A two-dimensional exciton with Rashba coupling in both bands

In effective atomic units, H = ½p² + 1.5(σ_xp_y − σ_yp_x) + 0.4(τ_xp_y − τ_yp_x) − 1/r describes the relative motion at zero total momentum, with Pauli matrices σ and τ for the two carriers and no exchange. Enclose E, the lowest level with J_z = L_z + (σ_z + τ_z)/2 = 0 and odd parity under x → −x combined with σ_xτ_x, in the 2D continuum.

Bounds are rounded outwards (lower ones down, upper ones up), and each ε up to which W ≥ 0 is proved is rounded down. Gaps and percentages come from the printed numbers.

The mirror parity makes the two helicities opposite, so the couplings subtract. Without the attraction, H₀ has in this sector the lowest band ½p² − √((1.1p_y)² + (1.1p_x)²). Its minimum is at |p| = 1.1, where the energy is E₀ = −1.1²/2 = −0.605. Below, a label (m, spin) stands for its normalized projection on the mirror sector, so that m = 0 with ↑↓ has the spinor (|↑↓⟩ − |↓↑⟩)/√2.

Absorbing the coupling into a matrix gauge field costs at most (3.61 + 3.61)/2, so the diamagnetic inequality gives E ≥ −2 − 3.61 = −5.61. Giving 0.32p² to the attraction puts its lowest level in this sector, n = 1/2, at −2/0.64. Then the band of H₀ − 0.32p² starts at −1.1²/0.72 = −121/72. Together, E ≥ −4.806. From above, the trial function e^(−λr) with n, m, spin = 1/2, 0, ↑↓ has ⟨H⟩ = 0.5λ² − 2λ, and λ = 2 gives E ≤ −2.

To prove E ≥ ε, show that H − ε has no negative eigenvalue. For a share t of the kinetic energy, write H − ε = [t(p² + λ²)/2 − 1/r] + W. The bracket is diagonal in the Sturmians, which are Coulomb functions with the common exponent λ and ⟨1/r⟩ = 1. Its entries are tλn − 1, with n = radial nodes + |m| + ½, so only the first few are negative. If W ≥ 0, then W ≥ WP(PWP)⁻¹PW for any projector P (Aronszajn), and with P on a few Sturmians that leaves a finite matrix. For one function φ, with w = ⟨s, Wφ⟩ on each Sturmian s, the determinant changes sign, so that one negative eigenvalue is lifted, if ⟨φ, Wφ⟩ + Σw²/(tλn − 1) < 0. Sturmians left out of a table have w = 0.

Take t = 0.574, λ = 2.5 and ε = −3.23. Then the band of H₀ − 0.287p² starts at −1.1²/0.852 = −605/426. That is at least ε + tλ²/2 = −1.43625, so W ≥ 0. For the single Sturmian φ with n, m, spin = 1/2, 0, ↑↓,
  Wφ = [0.5325/r + 0.105 + 1.5(σ_xp_y − σ_yp_x) + 0.4(τ_xp_y − τ_yp_x)]φ.
The table has each operator's element between s and φ at λ = 1. By scaling, w is their sum with the weights 0.105/2.5 = 0.042, 1.5 and 0.4, plus 0.5325 for s = φ.
s (n, m, spin) | overlap | σ_xp_y − σ_yp_x | τ_xp_y − τ_yp_x | w | tλn − 1 | w²/(tλn − 1)
1/2, 0, ↑↓ | 1/2 | 0 | 0 | 0.55350 | −0.2825 | −1.0845
3/2, 0, ↑↓ | −1/2 | 0 | 0 | −0.021000 | 1.1525 | 3.83e-4
3/2, 1, ↓↓ | 0 | √2/2 | −√2/2 | 0.77782 | 1.1525 | 0.52495
The last column and ⟨φ, Wφ⟩ = 0.55350 add up to −0.0057 < 0. That lifts the bracket's only negative entry, so E ≥ −3.23.

A mixture φ = Σ c·s does better, at t = 0.54, λ = 2.5 and ε = −3.06. Then the band of H₀ − 0.27p² starts at −1.1²/0.92 = −121/92. That covers ε + tλ²/2 = −1.3725. With ⟨X⟩ for ⟨s, Xφ⟩ at λ = 2.5,
  w = ⟨s, Wφ⟩ = 1.15·n·c − 0.065⟨1⟩ + 1.5⟨σ_xp_y − σ_yp_x⟩ + 0.4⟨τ_xp_y − τ_yp_x⟩.
s (n, m, spin) | c | ⟨1⟩ | ⟨σ_xp_y − σ_yp_x⟩ | ⟨τ_xp_y − τ_yp_x⟩ | w | tλn − 1 | w²/(tλn − 1)
1/2, 0, ↑↓ | 20 | 4.0000 | −4.2426 | 4.2426 | 6.5731 | −0.325 | −132.94
3/2, 0, ↑↓ | 0 | −3.6000 | 0 | 0 | 0.23400 | 1.025 | 0.0534
3/2, 1, ↓↓ | −6 | −3.60000 | 14.8492 | −14.8492 | 6.2181 | 1.025 | 37.722
5/2, 0, ↑↓ | −1 | −1.0000 | 4.2426 | −4.2426 | 1.8569 | 2.375 | 1.4518
5/2, 1, ↓↓ | 0 | 2.0785 | 0 | 0 | −0.13510 | 2.375 | 0.00769
7/2, 0, ↑↓ | 0 | 0.60000 | 0 | 0 | −0.039000 | 3.725 | 4.08e-4
7/2, 1, ↓↓ | 0 | 0 | −1.7321 | 1.7321 | −1.9053 | 3.725 | 0.97454
Here Σ cw = 92.30 and the last column sums to −92.73. Their total is negative, so E ≥ −3.06.

Now P takes all Sturmians with n ≤ N. The upper bound is Rayleigh–Ritz's in the same shells, with its own λ, and both are checked in interval arithmetic.
N | functions | λ | t | lower | upper | gap/binding | seconds, given λ
1/2 | 1 | 2.5 | 0.574 | −3.23 | −2.0 | 0.50 | 0.009
3/2 | 3 | 2.5 | 0.55 | −3.066 | −3.005 | 0.025 | 0.007
5/2 | 5 | 2.5 | 0.547 | −3.0512 | −3.0456 | 0.0023 | 0.009
9/2 | 9 | 2.5 | 0.547 | −3.0500647 | −3.050040 | 1.0e-5 | 0.01
13/2 | 13 | 2.5 | 0.54 | −3.05005994 | −3.05005982 | 4.9e-8 | 0.008
The binding energy obeys 2.44505982 ≤ E₀ − E ≤ 2.44505994, and relative gaps use its lower end. The earlier lower bounds fall short of the best upper one by 105% (diamagnetic inequality), 72% (shared kinetic energy), 7.4% (one-function projection) and 0.41% (mixture).

Perturbation theory from −2 adds −1.21 (|m| = 1) at second order. Its total, −3.210, is below the best lower bound by 6.5% of the binding energy.

At N = 5/2 and λ = 2.5, a small t leaves more Sturmians with tλn < 1, and a large t makes W ≥ 0 fail sooner:
t | 1/(tλ) | W ≥ 0 is proved up to ε = | lower
0.05 | 8.00 | −0.794 | none found
0.1 | 4.00 | −0.985 | none found
0.3 | 1.33 | −1.802 | −3.062
0.547 | 0.731 | −3.045 | −3.0512
0.77 | 0.519 | −5.037 | −5.04

The best Ritz function's moments (uncertified), with the first trial's in brackets, are ⟨1/r⟩ ≈ 4.20 (4.00), ⟨r⟩ ≈ 0.465 (0.500), ⟨σ_xp_y − σ_yp_x⟩ ≈ −1.73 (0), ⟨τ_xp_y − τ_yp_x⟩ ≈ 1.73 (0) and ⟨σ·τ⟩ ≈ −2.15 (−3.00). The weights of abs(m) = 0 and 1 are 0.7865 and 0.2135.

Other levels, bounded the same way:
sector | level | lower | upper | level − E ≥ | ≤
J_z = 0, even mirror parity | 1 | −4.7775 | −4.7774 | −1.7275 | −1.7273
J_z = 1 | 1 | −4.1949 | −4.1948 | −1.1449 | −1.1447
J_z = 2 | 1 | −2.5528 | −2.5527 | 0.4972 | 0.4974

The sector's lowest level of H + g(σ_xp_y − σ_yp_x) is concave in g, and its slope is the mean ⟨σ_xp_y − σ_yp_x⟩. So the chords between lower bounds at ±g and E ≤ −3.05005982 enclose that mean.
g | lower at g | lower at −g | mean ≥ | ≤
0.4 | −3.83050400 | −2.45556259 | −1.96 | −1.48
0.04 | −3.12018891 | −2.98177193 | −1.754 | −1.707
0.005 | −3.05872594 | −3.04142270 | −1.7333 | −1.7274